Temple's bound for an excited level of HeH₄⁵⁺ as a piece of the square lattice

Nuclei 1–5, of charges 1, 1, 2, 1, 1, are fixed in the xy plane at (0,1), (1,0), (1,1), (2,1) and (3,1), in units of 1.2. An electron in ℝ³, at distances r₁, …, r₅ from them, has H = −½Δ − 1/r₁ − 1/r₂ − 2/r₃ − 1/r₄ − 1/r₅ in atomic units. We enclose the lowest level E that transforms like z under Cs, about the centroid, from a trial function's mean ⟨H⟩ and variance σ².

Bounds are rounded outwards (lower ones down, upper ones up), and gaps come from the printed numbers. Each basis's ⟨H⟩ and Eckart's numerator are rounded up, and ρ and Eckart's denominator down.

The point group is Cs, and no two sites are equivalent. The distances, which the sums use unrounded, are
site | to 1 | to 2 | to 3 | to 4 | to 5 | others' charge/distance, summed
1 | 0 | 1.70 | 1.2 | 2.4 | 3.6 | 2.95
2 | 1.70 | 0 | 1.2 | 1.70 | 2.68 | 3.22
3 | 1.2 | 1.2 | 0 | 1.2 | 2.4 | 2.92
4 | 2.4 | 1.70 | 1.2 | 0 | 1.2 | 3.51
5 | 3.6 | 2.68 | 2.4 | 1.2 | 0 | 2.32

All trial functions below have E's symmetry. If ρ is at most the next level of that symmetry, then ⟨(H−E)(H−ρ)⟩ ≥ 0, so E ≥ ⟨H⟩ − σ²/(ρ − ⟨H⟩) once ⟨H⟩ < ρ. Birman–Schwinger with N Sturmian shells on each of the 5 sites and a bounded tail certifies these floors under the first three such levels:
N | lowest | second | third | time
2 | −2.97 | −2.45 | −2.27 | 40 ms
4 | −2.55 | −1.81 | −1.62 | 30 ms
6 | −2.53 | −1.76 | −1.59 | 70 ms
8 | −2.52 | −1.75 | −1.59 | 0.2 s
12 | −2.516 | −1.749 | −1.582 | 3.5 s
So take ρ = −1.75.

Now give each site Gaussians with exponents 0.025×2.5ʲ, j = 0–16 for p, 0–7 for d and 2–5 for f, and keep their combinations of that symmetry; the interval integrals take 17 s. Temple uses the Ritz vector, and Lehmann's bound is Temple's maximized over the basis, which grows in j or in angular momentum, whichever gives the smaller σ². The split is the percentage of σ² within 0.08 of a site, from 0.08 to 0.8, and beyond 0.8 (uncertified).
basis | size | ⟨H⟩ | σ² ≤ | split | Temple | Lehmann | its gap/(−E)
p, j≤4 | 25 | −2.499 | 0.131 | 1/72/27 | −2.68 | −2.64 | 5.6%
p, j≤6 | 35 | −2.5084 | 0.0344 | 6/55/39 | −2.554 | −2.547 | 1.5%
pd, j≤6 | 105 | −2.5148 | 0.0130 | 15/78/7 | −2.532 | −2.530 | 0.60%
pd, j≤8 | 125 | −2.51501 | 0.00236 | 27/40/33 | −2.5181 | −2.5180 | 0.12%
pdf, j≤8 | 185 | −2.51515 | 0.000949 | 70/24/6 | −2.5164 | −2.5164 | 0.050%
pdf, j≤11 | 200 | −2.515152 | 0.000106 | 13/31/56 | −2.51530 | −2.51528 | 0.0051%
pdf, j≤16 | 225 | −2.515152 | 9.54×10⁻⁵ | 3/35/62 | −2.51528 | −2.51526 | 0.0043%
In the last row Temple's bound is 9.54×10⁻⁵/0.765 ≈ 0.00012 under ⟨H⟩, and beats the Sturmian floor −2.516.

Raising the top exponent from 38 to 596 divides σ² by 9.0 and lifts Temple's bound by 0.0011, while the unrounded ⟨H⟩ moves by 1×10⁻⁶.

Leaving out some of the 225 functions moves the two unrounded bounds as follows:
left out | ⟨H⟩ rises by | Lehmann falls by
j>8 | 1.5×10⁻⁶ | 0.0010
exponents up to 0.0625 | 2.7×10⁻⁶ | 1.3×10⁻⁵
d | 0.0026 | 0.010
f | 0.00014 | 0.0016
those on {1} | 0.00025 | 0.0011
those on {2} | 0.0013 | 0.0077
those on {3} | 0.0093 | 0.042
those on {4} | 0.00064 | 0.0024
those on {5} | 2.8×10⁻⁵ | 0.00016

With ρ = −2.45 from N = 2, Temple's last gap would be 0.0015 in place of 0.00012. Lehmann's method with two levels under ρ = −1.59 gives E ≥ −2.51524. Its floor for the second level of this symmetry, with the second Ritz value, puts that level in [−1.74819, −1.74773], which is [0.76696, 0.76751] above E. By Eckart's inequality, at most (⟨H⟩ − E)/(ρ − E) ≤ 8.8×10⁻⁵/0.765 ≤ 0.00012 of the last Ritz vector's squared norm lies outside the true state. Altogether −2.51524 ≤ E ≤ −2.515152.